The order of the low levels of BH₂⁵⁺ (line, R = 0.6 bohr)

Two electrons move in the continuum around fixed nuclei: H(1), B and H(2) lie on a line in that order, with spacing R, where R = 0.6. In atomic units Ĥ = h₁ + h₂ + 1/r₁₂, with h = −∇²/2 − 1/r_H(1) − 5/r_B − 1/r_H(2). Energies omit the nuclear repulsion, 2·5/0.6 + 1/1.2 = 17.5. The point group is D∞h, of whose rotations about the z axis only multiples of 45° are used to sort the states. Levels are numbered 1¹Σg⁺, 2¹Σg⁺, … in each sector. How much of their order can be proved?

Bounds are rounded outwards (lower ones down, upper ones up). Gaps come from the printed numbers.

The states of h below −1.27 are counted by the eigenvalues above 1 of its Birman–Schwinger kernel. Expanding that in 1950 Sturmians, with a bound on the rest, shows that eigenvalue number 31 is at most 0.897, so there are only 30: 6×σg + 4×σu + 4×πu + 2×πg + 2×δg + δu + φu. Gaussian orbitals |i⟩ approximate those, and 2×πu + 3×σg + 2×σu + πg + δg more allow for correlation. Bounds on their residuals prove h ≥ Σ eᵢ|i⟩⟨i| − 1.27(1 − P), where P projects on all 43. These are the main ones used below, with their radius about the centre of charge, their mean inverse distance from each kind of centre (which shows where they sit) and their e:

orbital | √⟨r²⟩ | ⟨1/r_H(1)⟩ | ⟨1/r_B⟩ | e
1σg | 0.342 | 1.67 | 5.02 | −15.821
1σu | 0.827 | 1.74 | 1.58 | −6.233
1πu | 0.910 | 1.13 | 1.47 | −5.268
2σg | 1.08 | 1.17 | 1.58 | −5.206
3σg | 1.5 | 0.96 | 0.84 | −2.933
1πg | 1.6 | 0.78 | 0.77 | −2.735
2σu | 2.0 | 0.73 | 0.72 | −2.688
1δg | 1.7 | 0.67 | 0.73 | −2.592
2πu | 2.1 | 0.60 | 0.70 | −2.480
4σg | 2.3 | 0.58 | 0.72 | −2.431

Without repulsion a configuration has its bare energy, the sum of its e. A state with an electron outside P is only known to lie above −15.821 − 1.27 = −17.091, a ceiling on every bound from these orbitals. Bazley's projection restores part of the repulsion: by Cauchy–Schwarz, 1/r₁₂ is at least the operator that is (Q r₁₂ Q)⁻¹ on a set Q of configurations and 0 elsewhere, so that replacement lowers every level. Here Q holds all 1849 products, and the true Ĥ in the same space gives upper bounds (29 s). Each gap is relative to the level's distance below the one-electron ion at −15.820.

level | leading configuration (uncertified) | its bare energy | lower | upper | gap
1¹Σg⁺ | (1σg)² 99% | −15.821 − 15.821 = −31.642 | −28.843 | −28.635 | 1.6%
1³Σu⁺ | 1σg 1σu 99% | −15.821 − 6.233 = −22.054 | −20.751 | −20.731 | 0.41%
1¹Σu⁺ | 1σg 1σu 97% | −15.821 − 6.233 = −22.054 | −20.555 | −20.489 | 1.4%
1³Σg⁺ | 1σg 2σg 98% | −15.821 − 5.206 = −21.027 | −19.974 | −19.963 | 0.27%
1³Πu | 1σg 1πu 98% | −15.821 − 5.268 = −21.089 | −19.867 | −19.850 | 0.42%
2¹Σg⁺ | 1σg 2σg 95% | −15.821 − 5.206 = −21.027 | −19.756 | −19.696 | 1.5%
1¹Πu | 1σg 1πu 96% | −15.821 − 5.268 = −21.089 | −19.725 | −19.681 | 1.1%
2³Σg⁺ | 1σg 3σg 95% | −15.821 − 2.933 = −18.754 | −17.991 | −17.970 | 0.98%
3¹Σg⁺ | 1σg 3σg 95% | −15.821 − 2.933 = −18.754 | −17.984 | −17.960 | 1.1%
2³Σu⁺ | 1σg 2σu 95% | −15.821 − 2.688 = −18.509 | −17.883 | −17.865 | 0.88%
1³Πg | 1σg 1πg 96% | −15.821 − 2.735 = −18.556 | −17.853 | −17.832 | 1.0%
1¹Πg | 1σg 1πg 96% | −15.821 − 2.735 = −18.556 | −17.850 | −17.828 | 1.1%
2¹Σu⁺ | 1σg 2σu 92% | −15.821 − 2.688 = −18.509 | −17.843 | −17.807 | 1.8%
1³Δg | 1σg 1δg 96% | −15.821 − 2.592 = −18.413 | −17.749 | −17.729 | 1.0%
1¹Δg | 1σg 1δg 96% | −15.821 − 2.592 = −18.413 | −17.747 | −17.726 | 1.1%
3³Σg⁺ | 1σg 4σg 95% | −15.821 − 2.431 = −18.252 | −17.702 | −17.688 | 0.75%
2³Πu | 1σg 2πu 94% | −15.821 − 2.480 = −18.301 | −17.696 | −17.681 | 0.81%
2¹Πu | 1σg 2πu 90% | −15.821 − 2.480 = −18.301 | −17.656 | −17.629 | 1.5%
4¹Σg⁺ | 1σg 4σg 90% | −15.821 − 2.431 = −18.252 | −17.648 | −17.616 | 1.8%

The same calculation puts every other level at −17.091 or above, so exactly 6·1 + 4·2 + 5·3 + 4·6 = 53 states lie lower, counting each level's spin and spatial degeneracy. The proved order is 1¹Σg⁺ < 1³Σu⁺ < 1¹Σu⁺ < 1³Σg⁺ < 1³Πu < {2¹Σg⁺, 1¹Πu} < {2³Σg⁺, 3¹Σg⁺} < 2³Σu⁺ < {1³Πg, 1¹Πg, 2¹Σu⁺} < {1³Δg, 1¹Δg} < {3³Σg⁺, 2³Πu} < {2¹Πu, 4¹Σg⁺}, with overlapping enclosures in braces. Repulsion puts 1³Σg⁺ below 1¹Πu, although 1σg 2σg starts 0.062 above 1σg 1πu.

Separate Temple–Lehmann bounds with correlated Gaussians narrow 1¹Σg⁺ to [−28.6447645, −28.6447495], 1³Σu⁺ to [−20.734188, −20.734037] and 1¹Σu⁺ to [−20.497238, −20.497065].

Where one configuration makes up at least half of both a triplet and a singlet of the same symmetry, the best of these enclosures test Hund's rule. The means are those of the pure configuration in each spin:

configuration | levels | ⟨r₁₂⟩ | ⟨1/r₁₂⟩ | singlet − triplet | lower level
1σg 1σu | 1³Σu⁺, 1¹Σu⁺ | 0.867, 0.780 | 1.36, 1.67 | [0.236799, 0.237123] | triplet
1σg 2σg | 1³Σg⁺, 2¹Σg⁺ | 1.06, 1.04 | 1.10, 1.43 | [0.207, 0.278] | triplet
1σg 1πu | 1³Πu, 1¹Πu | 0.926, 0.859 | 1.29, 1.53 | [0.125, 0.186] | triplet
1σg 3σg | 2³Σg⁺, 3¹Σg⁺ | 1.43, 1.43 | 0.829, 0.845 | [−0.014, 0.031] | undecided
1σg 2σu | 2³Σu⁺, 2¹Σu⁺ | 1.88, 1.87 | 0.669, 0.737 | [0.022, 0.076] | triplet
1σg 1πg | 1³Πg, 1¹Πg | 1.54, 1.54 | 0.764, 0.774 | [−0.018, 0.025] | undecided
1σg 1δg | 1³Δg, 1¹Δg | 1.62, 1.62 | 0.722, 0.729 | [−0.018, 0.023] | undecided
1σg 4σg | 3³Σg⁺, 4¹Σg⁺ | 2.16, 2.16 | 0.584, 0.667 | [0.040, 0.086] | triplet
1σg 2πu | 2³Πu, 2¹Πu | 1.99, 1.98 | 0.647, 0.715 | [0.025, 0.067] | triplet